38 electrons with spin and two valleys in a two-dimensional parabolic dot

N = 38 electrons with spin and two valleys have H = Σ½(pᵢ² + rᵢ²) + ΣV(rᵢⱼ) on ℝ², in oscillator units, with V = 0.5/r for each of 703 pair distances r. E is the ground-state energy.

Bounds are rounded outwards (lower ones down, upper ones up), and the constants in the Onsager bound in the safe direction. Gaps come from the printed numbers.

Filling shells gives 4 × 1 + 8 × 2 + 12 × 3 + 14 × 4 = 112 for V = 0, of which 111 is internal. Keeping fractions x of the internal kinetic energy and y of the trap leaves 111√(xy).

Tangent: convexity in r² gives 1/r ≥ 3/(2 × 3.15) − r²/(2 × 3.15³). Over 703 pairs that uses 38 × 0.5/3.15³ = 0.60789 of the trap, so E ≥ 1 + 111√0.39211 + 527.25/3.15, at least 237.88.

Pairs: give them 0.2 of the kinetic energy and 0.7 of the trap, as 0.4p²/38 + 0.7r²/76 + 0.5/r each. Its levels are certified to be at least 0.2665 if even and 0.2677 if odd, and the Young diagram [4⁹,2] allows the most even pairs, (703 − 107)/2 = 298. So E ≥ 1 + 111√(0.8 × 0.3) + 298 × 0.2665 + 405 × 0.2677 ≥ 243.21. Giving them everything, as Hall and Post do, yields 233.44.

Onsager: centre a countercharge 38 on the centre of mass, ρ = 0, with surface density ∝ √(4.05² − ρ²). In the plane its potential is at least 28.5π(1 − ρ²/32.805)/4.05, and its self-energy is 433.2π/4.05. Spreading each electron on a sphere of radius 4.05/√114 costs at most √114/4.05. As field energy is positive, ΣV + 0.67391 × ½Σρᵢ² ≥ 0.5 × (504.051 − 100.180) up to rounding, so E ≥ 1 + 111√0.32609 + 201.935, at least 266.32.

From above, average the C(16, 14) determinants of least quanta at internal frequency Ω. By relative quanta q, with 1/r in units of √(πΩ/2):
q | pairs | ⟨1/r⟩ | product
0 | 7249/64 | 1 | 113.266
1 | 6825/32 | 1/2 | 106.641
2 | 7515/64 | 1/2 | 58.711
3 | 2323/16 | 3/8 | 54.445
4 | 3639/64 | 3/8 | 21.322
5 | 1505/32 | 5/16 | 14.697
6 | 637/64 | 5/16 | 3.110
The sum is 372.192, so the energy is 1 + 55.5(Ω + 1/Ω) + 233.237√Ω, and Ω = 0.5 gives E ≤ 304.68.

Relative to the shift 304.68 − 112, the gaps are 35% for the tangent, 32% for pairs and 20% for Onsager, so 266.32 ≤ E ≤ 304.68.

For other N:
N | free | tangent point | tangent bound | radius | Onsager | Ω | upper
19 | 41 | 2.6 | 77.44 | 3.35 | 81.20 | 0.56 | 97.36
37 | 108 | 3.1 | 228.00 | 4 | 254.62 | 0.51 | 291.74
39 | 116 | 3.15 | 247.95 | 4.05 | 278.24 | 0.5 | 317.82
76 | 316 | 3.85 | 738.27 | 4.9 | 871.11 | 0.46 | 960.53